Bazley against Temple for masses 1/2, 1 and 10 and charges −2, −1 and 10

In the 3D continuum (ħ = 1), three particles with masses 1/2, 1 and 10 and charges −2, −1 and 10 have
H = p₁² + p₂²/2 + p₃²/20 + 2/r₁₂ − 20/r₁₃ − 10/r₂₃.
E is the bottom of the spectrum at zero total momentum.

Final and intermediate bounds are rounded outwards (lower ones down, upper ones up), with the masses around a fixed centre rounded up. Gaps come from the printed bounds.

1. Bazley's projection. Dropping p₃²/20 leaves the masses 1/2 and 1 around a fixed centre. Without 2/r₁₂ the ground state is exp(−10r₁₃ − 10r₂₃), at −100 − 50 = −150, and the next level is 75/2 higher. That alone gives E ≥ −150. The bare ground state has ⟨r₁₂⟩ = 35/(16·10) = 7/32, so by Cauchy–Schwarz 2/r₁₂ is at least 2/(7/32) times its projector. That lifts this one state and leaves the next level where it is.
E ≥ −150 + min(2/(7/32), 75/2) = −986/7 ≥ −140.86. It also shows that H's second level is at least −112.5.

2. Unscreened exponents. For ψ = exp(−9.52r₁₃ − 9.09r₂₃),
Hψ/ψ = −140.607375 − 0.008/r₁₃ − 0.001/r₂₃ + 2/r₁₂ − 8.65368·cos θ, with θ the angle at 3.
1/r₁₃ has mean and standard deviation 9.52, and 1/r₂₃ has 9.09; cos θ has mean 0 and variance 1/3. These are independent. Particle 2's cloud has the potential 1/r − (9.09 + 1/r)e^(−18.18r), and ⟨1/r₁₂²⟩ = ∫k dk/((1 + k²/362.5216)(1 + k²/330.5124))².
⟨1/r₁₂⟩ = 9.52·9.09·(9.52² + 3·9.52·9.09 + 9.09²)/18.61³ ≈ 5.81190
⟨1/r₁₂²⟩ = 2·86.5368²·173.2585/8.0023² − 8·86.5368⁴·ln(9.52/9.09)/8.0023³ ≈ 57.6542, so Var(1/r₁₂) ≈ 23.876
⟨1/(r₁₂r₁₃)⟩ = 9.52²·9.09·27.7/18.61² ≈ 65.8908, so their covariance is about 10.562
⟨1/(r₁₂r₂₃)⟩ = 9.09²·9.52·28.13/18.61² ≈ 63.8913, so their covariance is about 11.061
⟨cos θ/r₁₂⟩ = 86.5368²/18.61³ ≈ 1.1619
H's mean is −140.607375 − 0.008·9.52 − 0.001·9.09 + 2·5.81190, between −129.07 and −129.06, so E ≤ −129.06. Its variance, about (0.008·9.52)² + (0.001·9.09)² + 8.65368²/3 + 4·23.876 − 0.032·10.562 − 0.004·11.061 − 34.61472·1.1619, is at most 79.88.
Temple's inequality, mean − variance/(second level − mean), gives E ≥ −129.07 − 79.88/(129.06 − 112.5) ≥ −133.90.

3. Screened exponents. For ψ = exp(−9.3r₁₃ − 8.5r₂₃),
Hψ/ψ = −130.552 − 0.47/r₁₃ − 0.65/r₂₃ + 2/r₁₂ − 7.905·cos θ.
1/r₁₃ has mean and standard deviation 9.3, and 1/r₂₃ has 8.5.
⟨1/r₁₂⟩ = 9.3·8.5·(9.3² + 3·9.3·8.5 + 8.5²)/17.8³ ≈ 5.5490214
⟨1/r₁₂²⟩ = 2·79.05²·158.74/14.24² − 8·79.05⁴·ln(9.3/8.5)/14.24³ ≈ 52.572295, so Var(1/r₁₂) ≈ 21.781
⟨1/(r₁₂r₁₃)⟩ = 9.3²·8.5·26.3/17.8² ≈ 61.023985, so their covariance is about 9.4181
⟨1/(r₁₂r₂₃)⟩ = 8.5²·9.3·27.1/17.8² ≈ 57.471176, so their covariance is about 10.304
⟨cos θ/r₁₂⟩ = 79.05²/17.8³ ≈ 1.1080
H's mean is −130.552 − 0.47·9.3 − 0.65·8.5 + 2·5.5490214, between −129.35 and −129.34, so E ≤ −129.34. Its variance, about (0.47·9.3)² + (0.65·8.5)² + 7.905²/3 + 4·21.781 − 1.88·9.4181 − 2.6·10.304 − 31.62·1.1080, is at most 78.06.
Temple's inequality gives E ≥ −129.35 − 78.06/(129.34 − 112.5) ≥ −133.99.

4. Retuned exponents, aimed at Temple's bound. For ψ = exp(−9.4r₁₃ − 8.8r₂₃),
Hψ/ψ = −135.37 − 0.26/r₁₃ − 0.32/r₂₃ + 2/r₁₂ − 8.272·cos θ.
1/r₁₃ has mean and standard deviation 9.4, and 1/r₂₃ has 8.8.
⟨1/r₁₂⟩ = 9.4·8.8·(9.4² + 3·9.4·8.8 + 8.8²)/18.2³ ≈ 5.680084
⟨1/r₁₂²⟩ = 2·82.72²·165.8/10.92² − 8·82.72⁴·ln(9.4/8.8)/10.92³ ≈ 55.07476, so Var(1/r₁₂) ≈ 22.811
⟨1/(r₁₂r₁₃)⟩ = 9.4²·8.8·27/18.2² ≈ 63.38104, so their covariance is about 9.9883
⟨1/(r₁₂r₂₃)⟩ = 8.8²·9.4·27.6/18.2² ≈ 60.65401, so their covariance is about 10.669
⟨cos θ/r₁₂⟩ = 82.72²/18.2³ ≈ 1.1350
H's mean is −135.37 − 0.26·9.4 − 0.32·8.8 + 2·5.680084, between −129.27 and −129.26, so E ≤ −129.26. Its variance, about (0.26·9.4)² + (0.32·8.8)² + 8.272²/3 + 4·22.811 − 1.04·9.9883 − 1.28·10.669 − 33.088·1.1350, is at most 66.36.
Temple's inequality gives E ≥ −129.27 − 66.36/(129.26 − 112.5) ≥ −133.23.

Result: −133.23 ≤ E ≤ −129.34. Relative to the trial state's total binding, 129.34, the gaps are 16.0% (no repulsion), 8.9% (Bazley), 3.5% (Temple, unscreened exponents), 3.6% (Temple, screened exponents) and 3.0% (Temple, retuned exponents). A large basis gives −129.46 (uncertified), 3.77 above the lower bound and 0.12 below the upper. By Eckart's inequality, the ground state's weight in exp(−9.3r₁₃ − 8.5r₂₃) is at least (129.34 − 112.5)/(133.23 − 112.5) ≥ 0.81.

Second case. Three particles with masses 1/2, 1 and 10 and charges −3/2, −1 and 10 have
H = p₁² + p₂²/2 + p₃²/20 + 3/(2r₁₂) − 15/r₁₃ − 10/r₂₃.

1. Bazley's projection. Since p₃² = (p₁ + p₂)² = −p₁²/3 + p₂²/4 + (3/4)((4/3)p₁ + p₂)², the kinetic energy is at least that of masses 0.509 and 0.976 around a fixed centre. Without 3/(2r₁₂) the ground state is exp(−7.635r₁₃ − 9.76r₂₃), at −57.2625 − 48.8 = −1697/16, and the next level is 36.6 higher. That alone gives E ≥ −106.063. The bare ground state has ⟨r₁₂⟩ = 3/15.27 + 3/19.52 − (3·7.635² + 7·7.635·9.76 + 3·9.76²)/(2·17.395³) ≤ 0.2569, so by Cauchy–Schwarz 3/(2r₁₂) is at least (3/2)/0.2569 times its projector.
E ≥ −1697/16 + min((3/2)/0.2569, 36.6) ≥ −100.224. It also shows that H's second level is at least −69.463.

2. Unscreened exponents. For ψ = exp(−7.14r₁₃ − 9.09r₂₃),
Hψ/ψ = −98.974035 − 0.006/r₁₃ − 0.001/r₂₃ + 3/(2r₁₂) − 6.49026·cos θ, with θ the angle at 3.
1/r₁₃ has mean and standard deviation 7.14, and 1/r₂₃ has 9.09; cos θ has mean 0 and variance 1/3. These are independent. Particle 2's cloud has the potential 1/r − (9.09 + 1/r)e^(−18.18r), and ⟨1/r₁₂²⟩ = ∫k dk/((1 + k²/203.9184)(1 + k²/330.5124))².
⟨1/r₁₂⟩ = 7.14·9.09·(7.14² + 3·7.14·9.09 + 9.09²)/16.23³ ≈ 4.98423
⟨1/r₁₂²⟩ = 2·64.9026²·133.6077/31.6485² − 8·64.9026⁴·ln(9.09/7.14)/31.6485³ ≈ 42.5204, so Var(1/r₁₂) ≈ 17.678
⟨1/(r₁₂r₁₃)⟩ = 7.14²·9.09·25.32/16.23² ≈ 44.5438, so their covariance is about 8.9564
⟨1/(r₁₂r₂₃)⟩ = 9.09²·7.14·23.37/16.23² ≈ 52.3417, so their covariance is about 7.0350
⟨cos θ/r₁₂⟩ = 64.9026²/16.23³ ≈ 0.98530
H's mean is −98.974035 − 0.006·7.14 − 0.001·9.09 + (3/2)·4.98423, between −91.550 and −91.549, so E ≤ −91.549. Its variance, about (0.006·7.14)² + (0.001·9.09)² + 6.49026²/3 + (9/4)·17.678 − 0.018·8.9564 − 0.003·7.0350 − 19.47078·0.98530, is at most 34.46.
Temple's inequality, mean − variance/(second level − mean), gives E ≥ −91.550 − 34.46/(91.549 − 69.463) ≥ −93.111.

3. Screened exponents. For ψ = exp(−6.8r₁₃ − 8.8r₂₃),
Hψ/ψ = −91.144 − 0.72/r₁₃ − 0.32/r₂₃ + 3/(2r₁₂) − 5.984·cos θ.
1/r₁₃ has mean and standard deviation 6.8, and 1/r₂₃ has 8.8.
⟨1/r₁₂⟩ = 6.8·8.8·(6.8² + 3·6.8·8.8 + 8.8²)/15.6³ ≈ 4.77911
⟨1/r₁₂²⟩ = 2·59.84²·123.68/31.2² − 8·59.84⁴·ln(8.8/6.8)/31.2³ ≈ 39.1083, so Var(1/r₁₂) ≈ 16.268
⟨1/(r₁₂r₁₃)⟩ = 6.8²·8.8·24.4/15.6² ≈ 40.7982, so their covariance is about 8.3003
⟨1/(r₁₂r₂₃)⟩ = 8.8²·6.8·22.4/15.6² ≈ 48.4700, so their covariance is about 6.4138
⟨cos θ/r₁₂⟩ = 59.84²/15.6³ ≈ 0.94321
H's mean is −91.144 − 0.72·6.8 − 0.32·8.8 + (3/2)·4.77911, between −91.688 and −91.687, so E ≤ −91.687. Its variance, about (0.72·6.8)² + (0.32·8.8)² + 5.984²/3 + (9/4)·16.268 − 2.16·8.3003 − 0.96·6.4138 − 17.952·0.94321, is at most 39.43.
Temple's inequality gives E ≥ −91.688 − 39.43/(91.687 − 69.463) ≥ −93.463.

4. Retuned exponents, aimed at Temple's bound. For ψ = exp(−7r₁₃ − 9r₂₃),
Hψ/ψ = −96 − 0.3/r₁₃ − 0.1/r₂₃ + 3/(2r₁₂) − 6.3·cos θ.
1/r₁₃ has mean and standard deviation 7, and 1/r₂₃ has 9.
⟨1/r₁₂⟩ = 7·9·(7² + 3·7·9 + 9²)/16³ ≈ 4.9064941
⟨1/r₁₂²⟩ = 2·63²·130/32² − 8·63⁴·ln(9/7)/32³ ≈ 41.214261, so Var(1/r₁₂) ≈ 17.141
⟨1/(r₁₂r₁₃)⟩ = 7²·9·25/16² ≈ 43.066406, so their covariance is about 8.7209
⟨1/(r₁₂r₂₃)⟩ = 9²·7·23/16² ≈ 50.941406, so their covariance is about 6.7830
⟨cos θ/r₁₂⟩ = 63²/16³ ≈ 0.96899
H's mean is −96 − 0.3·7 − 0.1·9 + (3/2)·4.9064941, between −91.641 and −91.640, so E ≤ −91.640. Its variance, about (0.3·7)² + (0.1·9)² + 6.3²/3 + (9/4)·17.141 − 0.9·8.7209 − 0.3·6.7830 − 18.9·0.96899, is at most 28.82.
Temple's inequality gives E ≥ −91.641 − 28.82/(91.640 − 69.463) ≥ −92.941.

Result: −92.941 ≤ E ≤ −91.687. Relative to the trial state's total binding, 91.687, the gaps are 15.7% (no repulsion), 9.3% (Bazley), 1.6% (Temple, unscreened exponents), 1.9% (Temple, screened exponents) and 1.4% (Temple, retuned exponents). A large basis gives −91.757 (uncertified). By Eckart's inequality, the ground state's weight in exp(−6.8r₁₃ − 8.8r₂₃) is at least (91.687 − 69.463)/(92.941 − 69.463) ≥ 0.946.